Ising model on the triangular bilayer, with J₁, J₁′, J₂, J₃, J₄′ and h

The infinite triangular bilayer consists of the integer points (x, y, z) with z = 0 or 1, with metric R² = x² + xy + y² + z². Each site has a spin σ = ±1, and H = Σ J σᵢσⱼ − Σ h σᵢ, counting each pair once, with couplings labelled by symmetry class.

class | R² | example | pairs per site
1 | 1 | (0,0,0) to (1,0,0), Δz = 0 | 3
1′ | 1 | (0,0,0) to (0,0,1), Δz = ±1 | 1/2
2 | 2 | (0,0,0) to (1,0,1) | 3
3 | 3 | (0,0,0) to (1,1,0) | 3
4′ | 4 | (0,0,0) to (1,1,1), Δz = ±1 | 3

Bound the ground-state energy per site, E₀, for (J₁, J₁′, J₂, J₃, J₄′, h) = (3, 1, −2, −1, −1, 1), (4, 3, −1, 2, 2, 42), (6, 3, −3, 4, 6, 18), (3, 2, 2, 1, 1, 35), (10, 5, −2, 3, 1, 32) and (20, 3, −3, 14, −19, 99).

With spatial averages M = ⟨σ⟩ and C = ⟨σᵢσⱼ⟩, the energy per site is E = 3J₁C₁ + (1/2)J₁′C₁′ + 3J₂C₂ + 3J₃C₃ + 3J₄′C₄′ − hM. An inequality that holds in every state of a small cluster can be averaged over all the cluster's symmetry images. That makes it a linear constraint on these moments in any configuration, periodic or not. Below, a, b, c, … are the values on a cluster's sites, in order, and brackets give the classes of their pairs. Each step adds a constraint that the last optimum violates, and minimizes E again. The steps were picked from a wider search, with the final certificate known.

For (3, 1, −2, −1, −1, 1), E = −M + 9C₁ + (1/2)C₁′ − 6C₂ − 3C₃ − 3C₄′. Term by term, E ≥ −45/2 at the moments (M, C₁, C₁′, C₂, C₃, C₄′) = (1, −1, −1, 1, 1, 1).
On the pair a (0,0,0), b (0,0,1) [in class 1′], L₁ = ⟨(1−a)(1−b)⟩ = 1 − 2M + C₁′ ≥ 0. It was −2 at the last optimum; now linear programming gives E ≥ −43/2 at (1, −1, 1, 1, 1, 1).
On (0,0,0), (1,0,0) [in class 1], L₂ = ⟨(1−a)(1−b)⟩ = 1 − 2M + C₁ ≥ 0. It was −2, but (0, −1, −1, 1, 1, 1) still reaches −43/2.
On the equilateral triangle a (0,0,0), b (1,0,0), c (0,1,0) [all pairs in class 1], ⟨(a+b+c)²⟩ = 3 + 6C₁ ≥ 1, as the sum is odd, so L₃ = 1 + 3C₁ ≥ 0. It was −2; now E ≥ −31/2 at (1/3, −1/3, −1/3, 1, 1, 1).
On (0,0,0), (0,1,0), (1,0,1) [ab in class 1; ac, bc in 2], (a+b−c)² ≥ 1 gives L₄ = 1 + C₁ − 2C₂ ≥ 0. It was −4/3; now E ≥ −23/2 at (1/3, −1/3, −1/3, 1/3, 1, 1).
On (0,0,0), (1,1,0), (0,0,1) [ac in 1′; ab in 3; bc in 4′], (a−b+c)² ≥ 1 gives L₅ = 1 + C₁′ − C₃ − C₄′ ≥ 0. It was −4/3; now E ≥ −65/6 at (1/3, −1/3, 1, 1/3, 1, 1).
On (0,0,0), (1,0,0), (0,0,1) [ab in 1; ac in 1′; bc in 2], (a+b−c)² ≥ 1 gives L₆ = 1 + C₁ − C₁′ − C₂ ≥ 0. It was −2/3; now E ≥ −55/6 at (1/3, −1/3, 1/3, 1/3, 1, 1/3).
On the tetrahedron a (0,0,0), b (1,0,0), c (0,1,0), d (1,1,1) [ab, ac, bc in 1; bd, cd in 2; ad in 4′], ⟨(a+b+c−d−1)²⟩ = 5 − 4M + 6C₁ − 4C₂ − 2C₄′ ≥ 1, so L₇ = 2 − 2M + 3C₁ − 2C₂ − C₄′ ≥ 0. It was −2/3; now E ≥ −53/6 at (0, −1/3, 1/3, 1/3, 1, 1/3).
On a (0,0,0), b (1,0,0), c (0,1,0), d (0,0,1), e (1,0,1) [ab, ac, bc, de in 1; ad, be in 1′; ae, bd, cd, ce in 2], ⟨(a+b+c−d−e)²⟩ = 5 + 8C₁ − 4C₁′ − 8C₂ ≥ 1, so L₈ = 1 + 2C₁ − C₁′ − 2C₂ ≥ 0. It was −2/3; now E ≥ −15/2 at (1/3, −1/3, −1/3, 1/3, 1, −1/3).
The certificate is E + 15/2 = (1/2)L₁ + L₃ + 3L₅ + 3L₈, in which no term is negative. From above, a search of periodic cells suggests σ = −1 only where x − y + z ≡ 0 mod 3 (6-site cell). Per cell 12 of 18, 2 of 3, 6 of 18, 0 of 18 and 12 of 18 pairs are antiparallel, which matches the optimum, so E₀ = −15/2.
Relative to the ordering energy (a uniformly random configuration’s energy minus this one’s), 15/2, the gap went 200%, 187%, 187%, 107%, 53%, 44%, 22%, 18%, 0, and dropping one constraint reopens it to 27% (L₃), 49% (L₅) or 18% (L₈). Dropping just L₁ costs nothing. For general couplings the multipliers are (J₁′ − 3J₂ + 6J₄′)/2 on L₁, (6J₁ + J₁′ + 3J₂ + 6J₄′ − h)/6 on L₃, (J₁′ − 3J₂ − h)/2 on L₅, (3J₂ + h − J₁′ − 6J₄′)/2 on L₇, (J₁′ − 6J₂ + 6J₄′ − h)/2 on L₈ and (3J₂ + h − J₁′ − 6J₃)/2 on (1 − C₃). Varying h alone, the proof holds for 1 ≤ h ≤ 7. Above 7 the structure is beaten by σ = +1 everywhere, with moments (1, 1, 1, 1, 1, 1).

For (4, 3, −1, 2, 2, 42), E = −42M + 12C₁ + (3/2)C₁′ − 3C₂ + 6C₃ + 6C₄′. With L₁ to L₈, E ≥ −87/2 at (1, 1, 1, 1, −1, −1).
On (0,0,0), (1,1,1) [in class 4′], L₉ = ⟨(1−a)(1−b)⟩ = 1 − 2M + C₄′ ≥ 0. It was −2; now E ≥ −63/2 at (1, 1, 1, 1, −1, 1).
On (0,0,0), (1,1,0) [in class 3], L₁₀ = ⟨(1−a)(1−b)⟩ = 1 − 2M + C₃ ≥ 0. It was −2; now E ≥ −47/2 at (1/3, −1/3, −1/3, 1/3, −1/3, −1/3).
On the rhombus a (0,0,0), b (1,0,0), c (0,1,0), d (1,1,0) [ab, ac, bc, bd, cd in 1; ad in 3], ⟨(a+b+c+d−1)²⟩ = 5 − 8M + 10C₁ + 2C₃ ≥ 1, so L₁₁ = 2 − 4M + 5C₁ + C₃ ≥ 0. It was −4/3; now E ≥ −45/2 at (1/2, 0, 0, 1/2, 0, 0).
On the tetrahedron a (0,0,0), b (0,1,0), c (1,1,0), d (1,0,1) [ab, bc in 1; ad, bd, cd in 2; ac in 3], ⟨(a+b+c−d−1)²⟩ = 5 − 4M + 4C₁ − 6C₂ + 2C₃ ≥ 1, so L₁₂ = 2 − 2M + 2C₁ − 3C₂ + C₃ ≥ 0. It was −1/2; now E ≥ −22 at (1/2, 0, 0, 1/3, 0, 0).
On a (2,0,0), b (0,1,0), c (1,2,0), d (2,0,1), e (0,1,1), f (1,2,1) [ad, be, cf in 1′; ab, ac, bc, de, df, ef in 3; ae, af, bd, bf, cd, ce in 4′], ⟨(a+b+c+d+e+f−3)²⟩ = 15 − 36M + 6C₁′ + 12C₃ + 12C₄′ ≥ 1, so L₁₃ = 7 − 18M + 3C₁′ + 6C₃ + 6C₄′ ≥ 0. It was −2; now E ≥ −127/6 at (2/3, 1/3, 1/3, 5/9, 1/3, 1/3).
The certificate is E + 127/6 = (1/4)L₁ + 10L₂ + (7/2)L₉ + (5/2)L₁₀ + L₁₂ + (5/12)L₁₃. Take σ = −1 only where 2x − y + 3z ≡ 0 mod 6 (12-site cell). Per cell 12 of 36, 2 of 6, 8 of 36, 12 of 36 and 12 of 36 pairs are antiparallel, which matches the optimum, so E₀ = −127/6.
Relative to the ordering energy, 127/6, the gap went 106%, 49%, 11%, 6.3%, 3.9%, 0, and dropping one constraint reopens it to 0.52% (L₁), 20% (L₂), 11% (L₉), 7.9% (L₁₀), 1.6% (L₁₂) or 3.9% (L₁₃). The simpler choice of σ = −1 only at (0,0,0), (1,1,1), with periods (2,0,0), (0,2,0) (8-site cell) has moments (1/2, 0, 0, 1/3, 0, 1/3), so the certificate's nonzero term is L₉ = 1/3, and it lies (7/2)·(1/3) = 7/6 above the lower bound.

For (6, 3, −3, 4, 6, 18), E = −18M + 18C₁ + (3/2)C₁′ − 9C₂ + 12C₃ + 18C₄′. With L₁ to L₁₃, E ≥ −67/2 at (−1/3, −1/3, −1/3, 1/3, −1, −1).
On (0,1,0), (1,2,0), (2,0,1) [ab in 3; ac, bc in 4′], (a+b+c)² ≥ 1 gives L₁₄ = 1 + C₃ + 2C₄′ ≥ 0. It was −2; now E ≥ −21 at (1/6, −1/3, −2/3, 1/3, 1/3, −2/3).
On the sites of L₁₃, ⟨(a+b+c+d+e+f−1)²⟩ = 7 − 12M + 6C₁′ + 12C₃ + 12C₄′ ≥ 1, so L₁₅ = 1 − 2M + C₁′ + 2C₃ + 2C₄′ ≥ 0. It was −2/3; now E ≥ −113/6 at (1/9, −1/3, −1/3, 1/3, 5/9, −7/9).
The certificate is E + 113/6 = (10/3)L₃ + L₄ + (7/2)L₈ + 4L₉ + 2L₁₄ + 5L₁₅. Take σ = −1 only at (0,0,0), (1,0,0), (2,1,0), (0,2,0), (0,0,1), (2,0,1), (0,1,1), (1,2,1), with periods (3,0,0), (0,3,0) (18-site cell). Per cell 36 of 54, 6 of 9, 18 of 54, 12 of 54 and 48 of 54 pairs are antiparallel, which matches the optimum, so E₀ = −113/6.
Relative to the ordering energy, 113/6, the gap went 78%, 12%, 0, and dropping one constraint reopens it to 6.7% (L₃), 3.5% (L₄), 6.2% (L₈), 14% (L₉), 3.5% (L₁₄) or 12% (L₁₅). As C₃ = 5/9 − (2/9)L₃ − (2/3)L₄ + (2/3)L₈ − (2/3)L₉ − (1/3)L₁₄ + (2/3)L₁₅, any configuration within ε of E₀ has 5/9 − (2/3)ε ≤ C₃ ≤ 5/9 + (4/21)ε.

For (3, 2, 2, 1, 1, 35), E = −35M + 9C₁ + C₁′ + 6C₂ + 3C₃ + 3C₄′. With L₁ to L₁₅, E ≥ −25 at (1, 1, 1, −1, 1, 1).
On (0,0,0), (1,0,1) [in class 2], L₁₆ = ⟨(1−a)(1−b)⟩ = 1 − 2M + C₂ ≥ 0. It was −2; now E ≥ −101/6 at (1/2, 0, 2/3, 0, 0, 0).
On a (2,−1,0), b (0,0,0), c (1,0,0), d (1,1,0), e (0,0,1), f (1,1,1) [ac, bc, cd in 1; be, df in 1′; ce, cf in 2; ab, ad, bd, ef in 3; ae, af, bf, de in 4′], ⟨(a+b+c+d+e+f−3)²⟩ = 15 − 36M + 6C₁ + 4C₁′ + 4C₂ + 8C₃ + 8C₄′ ≥ 1, so L₁₇ = 7 − 18M + 3C₁ + 2C₁′ + 2C₂ + 4C₃ + 4C₄′ ≥ 0. It was −2/3; now E ≥ −33/2 at (1/2, 0, 1, 0, 0, 0).
The certificate is E + 33/2 = (45/8)L₂ + L₉ + (5/8)L₁₀ + (3/8)L₁₁ + 5L₁₆ + (1/2)L₁₇. Take σ = −1 only at (0,0,0), (0,0,1), with periods (2,0,0), (0,2,0) (8-site cell). Per cell 12 of 24, 0 of 4, 12 of 24, 12 of 24 and 12 of 24 pairs are antiparallel, which matches the optimum, so E₀ = −33/2.
Relative to the ordering energy, 33/2, the gap went 52%, 2.0%, 0, and dropping one constraint reopens it to 7.7% (L₂), 0.61% (L₉), 1.0% (L₁₁), 52% (L₁₆) or 2.0% (L₁₇). Dropping just L₁₀ costs nothing. For general couplings the multipliers are (4J₁′ + 5h − 6J₁ − 30J₂ − 30J₃ − 30J₄′)/8 on L₂, 3J₄′ − J₁′ on L₉, (18J₃ + h − 6J₁ − 6J₁′ − 6J₂ − 6J₄′)/8 on L₁₀, (6J₁ − 2J₁′ + 6J₂ + 6J₃ + 6J₄′ − h)/8 on L₁₁, (6J₂ − J₁′)/2 on L₁₆ and J₁′/4 on L₁₇. Varying h alone, the proof holds for 30 ≤ h ≤ 38.

For (10, 5, −2, 3, 1, 32), E = −32M + 30C₁ + (5/2)C₁′ − 6C₂ + 9C₃ + 3C₄′. With L₁ to L₁₇, E ≥ −323/18 at (1/3, −5/27, −1/3, 11/27, 7/27, −7/27).
On a (0,0,0), b (1,0,0), c (0,1,0), d (1,1,0), e (1,0,1), f (0,1,1), add these lines, whose means follow the arrows:
  −(a + b + c + d) → −4M
  ab + ac + bd + cd + ef → 5C₁
  −(ae + af + bf + ce + de + df) → −6C₂
  ad → C₃
Over 2⁶ states the least sum is −4, so L₁₈ = 4 − 4M + 5C₁ − 6C₂ + C₃ ≥ 0. It was −4/9; now E ≥ −35/2 at (1/3, −1/5, −1/3, 1/3, 1/3, −1/3).
The certificate is E + 35/2 = L₁ + 5L₁₁ + (1/4)L₁₃ + (3/4)L₁₅ + L₁₈. Take σ = −1 only where 2x − y + 3z ≡ 0, 2 mod 6 (12-site cell). Per cell 20 of 36, 4 of 6, 12 of 36, 20 of 36 and 16 of 36 pairs are antiparallel, and the moments are (1/3, −1/9, −1/3, 1/3, −1/9, 1/9), so E₀ = −35/2.
Relative to the ordering energy, 35/2, the gap went 2.5%, 0, and dropping one constraint reopens it to 2.5% (L₁), 33% (L₁₁), 0.95% (L₁₃), 5.7% (L₁₅) or 2.5% (L₁₈). The simpler choice of σ = −1 only at (0,0,0), (1,1,1), with periods (2,0,0), (0,2,0) (8-site cell) has moments (1/2, 0, 0, 1/3, 0, 1/3), so the certificate's nonzero term is L₁₅ = 2/3, and it lies (3/4)·(2/3) = 1/2 above the lower bound.

For (20, 3, −3, 14, −19, 99), E = −99M + 60C₁ + (3/2)C₁′ − 9C₂ + 42C₃ − 57C₄′. With L₁ to L₁₈, E ≥ −1143/10 at (0, −1/5, −1, 1/5, −1, 1).
On the tetrahedron a (−1,0,0), b (0,0,0), c (0,1,0), d (1,−1,1) [ab, bc in 1; bd in 2; ac in 3; ad, cd in 4′], ⟨(a+b+c−d−1)²⟩ = 5 − 4M + 4C₁ − 2C₂ + 2C₃ − 4C₄′ ≥ 1, so L₁₉ = 2 − 2M + 2C₁ − C₂ + C₃ − 2C₄′ ≥ 0. It was −8/5; now E ≥ −183/2 at (0, −1/5, −3/5, −1, −1, 4/5).
On a (1,−1,0), b (−1,0,0), c (0,0,0), d (1,0,0), e (2,0,0), f (0,1,0), g (1,−1,1), k (−1,0,1), l (0,0,1), m (1,0,1), o (2,0,1), p (0,1,1), add:
  −(b + e + k + o) − 2(a + f + g + p) − 4(c + d + l + m) → −28M
  ac + ad + bc + cd + cf + de + df + gl + gm + kl + lm + lp + mo + mp → 14C₁
  cl + dm → 2C₁′
  cm + dl → 2C₂
  ab + ae + af + bf + ef + gk + go + gp + kp + op → 10C₃
  −(ak + ao + bg + bp + eg + ep + fk + fo) − 3(ap + fg) → −14C₄′
Over 2¹² states the least sum is −18, so L₂₀ = 9 − 14M + 7C₁ + C₁′ + C₂ + 5C₃ − 7C₄′ ≥ 0. It was −23/5; now E ≥ −761/10 at (0, −1/5, 1, −1/3, −1, 7/15).
On the sites of L₁₇, ⟨(a+b+c+d−e−f−1)²⟩ = 7 − 4M + 6C₁ − 4C₁′ − 4C₂ + 8C₃ − 8C₄′ ≥ 1, so L₂₁ = 3 − 2M + 3C₁ − 2C₁′ − 2C₂ + 4C₃ − 4C₄′ ≥ 0. It was −24/5; now E ≥ −143/2 at (1/2, 0, 0, 1/3, 0, 1/3).
The certificate is E + 143/2 = (7/2)L₁ + (5/2)L₂ + 2L₇ + 3L₁₉ + 5L₂₀ + (7/2)L₂₁. Take σ = −1 only at (0,0,0), (1,1,1), with periods (2,0,0), (0,2,0) (8-site cell). Per cell 12 of 24, 2 of 4, 8 of 24, 12 of 24 and 8 of 24 pairs are antiparallel, which matches the optimum, so E₀ = −143/2.
Relative to the ordering energy, 143/2, the gap went 60%, 28%, 6.4%, 0, and dropping one constraint reopens it to 0.16% (L₂), 0.70% (L₁₉), 18% (L₂₀) or 6.4% (L₂₁). Dropping just L₁ or L₇ costs nothing. For general couplings the multipliers are (J₁′ + 6J₃ + 4J₄′ + h − 6J₁ − 8J₂)/4 on L₁, (3h − 12J₁ − 3J₁′ − 5J₂ − 15J₃ − 8J₄′)/2 on L₂, (18J₁ + 3J₁′ + 4J₂ + 18J₃ + 16J₄′ − 3h)/4 on L₇, (5h − 30J₁ − 5J₁′ − 12J₂ − 42J₃ − 36J₄′)/4 on L₁₉, (6J₁ + J₁′ + 4J₂ + 6J₃ + 4J₄′ − h)/4 on L₂₀ and (3J₃ + 2J₄′ − J₂)/2 on L₂₁. Varying J₁′ alone, the proof holds for 1/3 ≤ J₁′ ≤ 14/3.

The searches whose results were kept took 1 s.